He⁺ at 0.5 bohr from a hard wall: a lower bound from the local energy, built term by term

An electron is kept in z > 0 by a hard wall, and is at distance b from a nucleus B of charge 2, fixed on the z axis at z = 0.5. Its distance from B's mirror image A is a. E is the ground-state energy. In atomic units
  H = −∇²/2 + V, with V = −2/b.
A large variational calculation gives E ≈ −1.23464 (computed), and the continuum starts at 0. The task is to prove a lower bound without a basis set.

Use the prolate spheroidal coordinates λ = a + b and μ = a − b, and let p = λ² − μ², so that λ ≥ 1, 0 ≤ μ ≤ 1 and V = −4λ/p − 4μ/p. The lowest state is unique and has no nodes, so it is a function of λ and μ. With Δ = ∇²,
  |∇λ|² = 4(λ² − 1)/p, |∇μ|² = 4(1 − μ²)/p, ∇λ·∇μ = 0, Δλ = 8λ/p, Δμ = −8μ/p.

The local energy of φ = exp(−S) is
  W = Hφ/φ = V + ΔS/2 − |∇S|²/2.
For any state ψ of this form, integration by parts gives ⟨ψ|H − W|ψ⟩ = ∫|∇ψ − ψ∇φ/φ|²/2 ≥ 0, so E ≥ inf W (Barta's inequality). Here S must be finite inside the region. It may have cusps, but no kink across a surface, which would add a delta function to W. W is concave in the coefficients of S, so optimizing them is a convex problem with one constraint for each configuration, and only a few constraints are active. Adding a multiple of f to S changes W at the rate Δf/2 − ∇S·∇f. It can raise the best bound by at most its coefficient times the sum of these rates, weighted by the active constraints' Lagrange multipliers. Limits are for ε → 0⁺. Where W diverges, the constraint is that its leading coefficient is not negative, and the rates are those of that coefficient. The rates use the printed coefficients. Multipliers and optimized values are only computed. The multipliers add up to 1, apart from those where W diverges, and negligible ones are left out. “Proved” means that W ≥ the bound, with its denominators cleared, was verified rigorously for all configurations by Bernstein subdivision. Proved bounds are rounded down, and the gaps and their percentages come from the bounds and E as printed.

Start with S = αλ + βμ + γ ln(λμ), for which
  W = −2γ(λ² − 1)/(λ²p) − 2γ(1 − μ²)/(μ²p) + 4(α − 1)λ/p − 4(β + 1)μ/p − 2(γ/λ + α)²(λ² − 1)/p − 2(1 − μ²)(γ/μ + β)²/p.
With γ = 0, β = −1 and α = 1, E ≥ −2 is proved, which leaves a gap of 0.77 to the computed E.
W is then constant, so every configuration is active.

Each new term comes from a scan of simple ones, with constants sized from the variational wave function. Every candidate in turn is added, with all the coefficients roughly optimized, and one is picked by how much of the gap it closes, with a penalty for a long Δf. The other candidates shown are sampled afterwards, favouring those that gain, but leaving out any that beat it or nearly tie. Pairs of the candidates shown are tried too, though some may be skipped. A pair is kept only if it looks clearly better than those tried that include the term picked and have no tiny coefficient. The search also tries dropping a term that it added earlier, or changing any constant in it. These tries are reported only when they are adopted.

Round 1. About 50 candidates are tried for a term δf, including these:
  f = ln(3 + λ²), Δf = (8(3λ² − 1)/(3 + λ²) + 16(λ² − λ⁴)/(3 + λ²)²)/p.
  f = ln(λ), Δf = 4(1/λ² + 1)/p.
  f = λμ, Δf = 0.
  f = μ², Δf = 8(1 − 3μ²)/p.
  f = 1/(1.5 + μ), Δf = (8μ/(1.5 + μ)² + 8(1 − μ²)/(1.5 + μ)³)/p.
  f = μ⁵, Δf = 40(2μ³ − 3μ⁵)/p.
  f = μ⁴, Δf = 16(3μ² − 5μ⁴)/p.
With all the coefficients optimized again:
  f | best δ | bound
  ln(3 + λ²) | 0.28 | −1.97
  ln(λ) | 0.72 | −1.31
  λμ | no gain (meaning under about 1% of what is left to gain)
  μ² | 0.12 | −1.95
  1/(1.5 + μ) | 2.4 | −1.83
  μ⁵ | no gain
  μ⁴ | no gain
Keep ln(λ), so that S = αλ + βμ + γ ln(λμ) + δ ln(λ).
With δ = 0.73, γ = −0.82, β = −0.5 and α = 0.772, E ≥ −1.317 is proved, which leaves a gap of 0.082.
At the optimum, the active constraints are:
  (1) λ = 2.25, μ = 1 (on the axis, 0.63 from B): multiplier 0.84
  (2) λ = 1, μ = 0.4 (between A and B, 0.30 from B): multiplier 0.11
  (3) λ = 2.3, μ = 0.4 (0.95 from B): multiplier 0.05
  (4) λ = 1 + ε, μ = 1 (at B): εW → 2α − 2β + 2δ − 4, multiplier 0.06
Constraint (1) lies on μ = 1, where
  W = −2(γ + δ)/λ² − 4(β − δ + 1)/(λ² − 1) + 4(α − 1)λ/(λ² − 1) − 2(γ/λ + δ/λ + α)².

Round 2. About 45 candidates are tried for a term ηf, including these:
  f = λ², Δf = 8(3λ² − 1)/p. It makes ε²W → −8η² at λ = 1/ε + 1, μ = 1, so η = 0.
  f = ln(1.5 + μ), Δf = (4(μ² − 1)/(1.5 + μ)² − 8μ/(1.5 + μ))/p.
  f = 1/(3 + μ), Δf = (8μ/(3 + μ)² + 8(1 − μ²)/(3 + μ)³)/p.
  f = μ².
  f = ln(20 + λ² − μ²), Δf = (16(λ² − μ² − λ⁴ + μ⁴)/(20 + λ² − μ²)² − 8(2 − 3λ² − 3μ²)/(20 + λ² − μ²))/p.
  f = λμ², Δf = 8(λ − 2λμ²)/p.
With all the coefficients optimized again:
  f | rates at (1), (2), (3), (4) | weighted sum | best η | bound
  ln(1.5 + μ) | −0.39, 3.8, 0.62, −0.8 | 0.073 | 1.3 | −1.248
  1/(3 + μ) | 0.062, −0.62, −0.10, 0.13 | −0.013 | −6.6 | −1.249
  μ² | −2.0, 11, 1.7, −4 | −0.63 | −0.11 | −1.257
  ln(20 + λ² − μ²) | 0.045, −0.056, −0.11, 0.4 | 0.050 | 1.4 | −1.295
  λμ² | −5.1, 11, 3.9, −2 | −3.0 | no gain
Keep ln(1.5 + μ), so that S = αλ + βμ + γ ln(λμ) + δ ln(λ) + η ln(1.5 + μ).
With η = 1.3, δ = 0.89, γ = −0.998, β = −0.882 and α = 0.749, E ≥ −1.2486 is proved, which leaves a gap of 0.014.
At the optimum, the active constraints are:
  (1) λ = 2.3, μ = 0.82 (0.74 from B): multiplier 0.843
  (2) λ = 2.31, μ = 0.24 (1.0 from B): multiplier 0.1
  (3) λ = 1, μ = 0.81 (between A and B, 0.095 from B): multiplier 0.05
  (4) λ = 1, μ = 0.23 (between A and B, 0.39 from B): multiplier 0.007
Constraint (3) lies on λ = 1, where
  W = −2γ/μ² + 4(α + δ − 1)/(1 − μ²) − 4(β + 1)μ/(1 − μ²) − 4ημ/((1 − μ²)(1.5 + μ)) − 2η/(1.5 + μ)² − 2(γ/μ + β + η/(1.5 + μ))².

Round 3. About 40 candidates are tried for a term ζf, including these:
  f = λμ.
  f = ln(1.3 − μ), Δf = (8μ/(1.3 − μ) − 4(1 − μ²)/(1.3 − μ)²)/p.
  f = ln(2 + λ² − μ²), Δf = (16(λ² − μ² − λ⁴ + μ⁴)/(2 + λ² − μ²)² − 8(2 − 3λ² − 3μ²)/(2 + λ² − μ²))/p.
  f = λ/(10 + λ), Δf = (8λ/(10 + λ) + 8(1 − 2λ²)/(10 + λ)² + 8(λ³ − λ)/(10 + λ)³)/p.
  f = λ/(3 + λ), Δf = (8λ/(3 + λ) + 8(1 − 2λ²)/(3 + λ)² + 8(λ³ − λ)/(3 + λ)³)/p.
  f = ln(20 + λ² − μ²).
The rates are left out, because not all their weighted sums are reliable.
With all the coefficients optimized again:
  f | best ζ | bound
  λμ | no gain
  ln(1.3 − μ) | −0.00069 | −1.2476
  ln(2 + λ² − μ²) | −0.0015 | −1.2477
  λ/(10 + λ) | −0.74 | −1.2413
  λ/(3 + λ) | −0.54 | −1.2356
  ln(20 + λ² − μ²) | 0.30 | −1.2420
Keep λ/(3 + λ), so that S = αλ + βμ + γ ln(λμ) + δ ln(λ) + η ln(1.5 + μ) + ζλ/(3 + λ).
With ζ = −0.54, η = 1.285, δ = 0.9697, γ = −0.9967, β = −0.8765 and α = 0.76966, E ≥ −1.23566 is proved, which leaves a gap of 0.0010.
At the optimum, the active constraints are:
  (1) λ = 3.61, μ = 0.82 (1.4 from B): multiplier 0.465
  (2) λ = 1.66, μ = 0.82 (0.42 from B): multiplier 0.45
  (3) λ = 1.65, μ = 0.23 (0.71 from B): multiplier 0.05
  (4) λ = 1, μ = 0.81 (between A and B, 0.095 from B): multiplier 0.03
  (5) λ = 1, μ = 0.23 (between A and B, 0.39 from B): multiplier 0.005

Round 4. About 35 candidates are tried for a term κf, including these:
  f = μ²/(2 + μ²), Δf = (8(1 − 3μ²)/(2 + μ²) + 8(7μ⁴ − 5μ²)/(2 + μ²)² + 32(μ⁴ − μ⁶)/(2 + μ²)³)/p.
  f = ln(1.3 − μ).
  f = ln(2 − μ²), Δf = (8(3μ² − 1)/(2 − μ²) + 16(μ⁴ − μ²)/(2 − μ²)²)/p.
  f = μ/λ, Δf = −8(μ/λ³ + μ/λ)/p.
  f = ln(λ² + μ²), Δf = 8(2 + λ² + μ²)/(λ² + μ²)².
  f = μ⁵.
With all the coefficients optimized again:
  f | rates at (1), (2), (3), (4), (5) | weighted sum | best κ | bound
  μ²/(2 + μ²) | −0.047, −0.28, 1.9, −1.5, 5.4 | −0.071 | −0.012 | −1.23502
  ln(1.3 − μ) | −0.017, −0.10, −6.2, −1.8, −18 | −0.51 | −0.00071 | −1.23532
  ln(2 − μ²) | −0.034, −0.20, −2.2, −2.0, −6.2 | −0.31 | −0.0013 | −1.23528
  μ/λ | 0.144, −0.0289, 3.70, −12.6, 15.9 | −0.060 | no gain
  ln(λ² + μ²) | −1.1, 0.094, 1.4, 11, 19 | 0.026 | no gain
  μ⁵ | 0.35, 2.1, 0.26, 14, 0.72 | 1.5 | 0.00031 | −1.23524
Keep μ²/(2 + μ²), so that S = αλ + βμ + γ ln(λμ) + δ ln(λ) + η ln(1.5 + μ) + ζλ/(3 + λ) + κμ²/(2 + μ²).
With κ = −0.012, ζ = −0.54, η = 1.29, δ = 0.97154, γ = −0.99872, β = −0.87095 and α = 0.76943, E ≥ −1.23503 is proved, which leaves a gap of 0.00039.

In all, S = 0.76943λ − 0.87095μ − 0.99872 ln(λμ) + 0.97154 ln(λ) + 1.29 ln(1.5 + μ) − 0.54λ/(3 + λ) − 0.012μ²/(2 + μ²)
gives E ≥ −1.23503. The gap is 0.051% of the first one, and 0.032% of the binding energy. Optimized, all the terms give −1.23502, and leaving out one that was added earlier would give:
  without ln(λ): −1.382
  without ln(1.5 + μ): −1.289
  without λ/(3 + λ): −1.2473